Building the Kantorovich potential of five electrons on 12 sites of a face-centred cubic lattice

A finite lattice model has five electrons, at most one per site. With coordinates in units of 1/√2, the sites are A (1,1,0), B (2,2,0), C (1,0,1), D (0,1,1), E (2,1,1), F (1,2,1), G (2,0,2), H (1,1,2), J (3,1,2), K (2,2,2), L (2,1,3), M (1,2,3). The Coulomb pair energy 60/r is rounded to w = 60, 42, 35, 30, 27 at squared distances r² = 1, 2, 3, 4, 5. The mean occupations are ρ = A 0.6, B 0.2, C 0.2, D 0.4, E 0.4, F 0.1, G 0.7, H 0.5, J 0.6, K 0.2, L 0.5, M 0.6. A plan is a mixture of configurations (lists of occupied sites) with these means, and V is the least mean repulsion of any plan. No quantum state with these occupations has less.

The pair energies are
   B  C  D  E  F  G  H  J  K  L  M
A 60 60 60 60 60 35 42 30 35 27 27
B    35 35 60 60 30 35 35 42 27 27
C       60 60 42 60 60 35 35 35 30
D          42 60 35 60 27 35 30 35
E             60 60 60 60 60 42 35
F                35 60 35 60 35 42
G                   60 60 42 60 35
H                      42 60 60 60
J                         60 60 35
K                            60 60
L                               60

Given any potential u on the sites, call a configuration's repulsion minus its sum of u its net energy. If c is the lowest of the 792 net energies, averaging gives V ≥ c + Σ u_i ρ_i. Start from the potential of ρ less the one unit of charge nearest the site (its own first), rounded: u = A 154, B 137, C 183, D 156, E 209, F 181, G 188, H 213, J 172, K 194, L 187, M 153. The lowest are CEFLM, CFHJL, with c = 441 − 183 − 209 − 181 − 187 − 153 = −472, so V ≥ −472 + 885.9 = 413.9.

If every lowest configuration has at most k electrons in a set S, but ρ(S) > k, raising u on S by δ gains δ(ρ(S) − k), until a fuller configuration ties. Each step scans many sets for an S with a large gain. It lists the configurations that are lowest, then one that ties with them soonest and its present net energy.
1. S = ADHM has ρ = 2.1 but gets 1 from CEFLM, CFHJL. BCHJM has 2 there, at 394 − 137 − 183 − 213 − 172 − 153 = −464, so δ = 8. Now u = (162, 137, 183, 164, 209, 181, 188, 221, 172, 194, 187, 161), c = −480, V ≥ 422.7.
2. S = ABDEGJL has ρ = 3.4 but gets 2 from BCHJM, CEFLM, CFHJL. ADGKL has 4 there, at 419 − 162 − 164 − 188 − 194 − 187 = −476, so δ = 4/2 = 2. Now u = (164, 139, 183, 166, 211, 181, 190, 221, 174, 194, 189, 161), c = −484, V ≥ 425.5.
3. S = ABDEFJ has ρ = 2.3 but gets 2 from ADGKL, AGHJM, BCHJM, CDEKL, CEFLM, CFHJL, DEGKL. AEHJM has 3 there, at 451 − 164 − 211 − 221 − 174 − 161 = −480, so δ = 4. Now u = (168, 143, 183, 170, 215, 185, 190, 221, 178, 194, 189, 161), c = −492, V ≥ 426.7.
4. S = ABCEG has ρ = 2.1 but gets at most 2 from ADGKL, AEHJM, AGHJM, BCHJM, CDEKL, CEFLM, CFHJL, DEGKL. BDEGL has 3 there, at 421 − 143 − 170 − 215 − 190 − 189 = −486, so δ = 6. Now u = (174, 149, 189, 170, 221, 185, 196, 221, 178, 194, 189, 161), c = −504, V ≥ 427.3.
5. S = JL has ρ = 1.1 but gets 1 from ADGKL, AEHJM, AGHJM, BCHJM, BDEGL, CDEKL, CEFLM, DEGKL. BCHJL has 2 there, at 424 − 149 − 189 − 221 − 178 − 189 = −502, so δ = 2. Now u = (174, 149, 189, 170, 221, 185, 196, 221, 180, 194, 191, 161), c = −506, V ≥ 427.5.
6. S = DFJ has ρ = 1.1 but gets 1 from ADGKL, AEHJM, AGHJM, BCHJL, BCHJM, BDEGL, CDEKL, CEFLM, DEGKL. DEFGL has 2 there, at 459 − 170 − 221 − 185 − 196 − 191 = −504, so δ = 2. Now u = (174, 149, 189, 172, 221, 187, 196, 221, 182, 194, 191, 161), c = −508, V ≥ 427.7.

The lowest configurations can now be mixed into ρ, and such a plan attains the bound:
probability | configuration | repulsion | sum of u
0.3 | AGHJM | 35 + 42 + 30 + 27 + 60 + 60 + 35 + 42 + 60 + 35 = 426 | 934
0.2 | ADGKL | 60 + 35 + 35 + 27 + 35 + 35 + 30 + 42 + 60 + 60 = 419 | 927
0.1 | AEHJM | 60 + 42 + 30 + 27 + 60 + 60 + 35 + 42 + 60 + 35 = 451 | 959
0.1 | BCHJL | 35 + 35 + 35 + 27 + 60 + 35 + 35 + 42 + 60 + 60 = 424 | 932
0.1 | BDEGL | 35 + 60 + 30 + 27 + 42 + 35 + 30 + 60 + 42 + 60 = 421 | 929
0.1 | CEFLM | 60 + 42 + 35 + 30 + 60 + 42 + 35 + 35 + 42 + 60 = 441 | 949
0.1 | DEGJM | 42 + 35 + 27 + 35 + 60 + 60 + 35 + 60 + 35 + 35 = 424 | 932
Hence V = 0.3·426 + 0.2·419 + 0.1·451 + 0.1·424 + 0.1·421 + 0.1·441 + 0.1·424 = 427.7, which is 89.68 below the mean field, Σ_{i<j} w_ij ρ_i ρ_j = 517.38. Relative to that 89.68, the gap was 15% initially, 5.6% after step 1, 1.1% after step 3 and 0.22% after step 5.

Other starting points would have given:
trial potential | u, rounded | lowest | V ≥ | gap
zero | 0, 0, 0, 0, 0, 0, 0, 0, 0, 0, 0, 0 | BCDJM, BDGJM | 354 | 82%
the Hartree potential Σ_{j≠i} w_ij ρ_j | 178, 185, 231, 192, 245, 235, 206, 243, 196, 242, 217, 177 | CEFKL | 353.7 | 83%
the Fermi–Amaldi potential, 4/5 of Σ_{j≠i} w_ij ρ_j | 143, 148, 185, 153, 196, 188, 165, 195, 157, 193, 174, 142 | BCDKL | 369.8 | 65%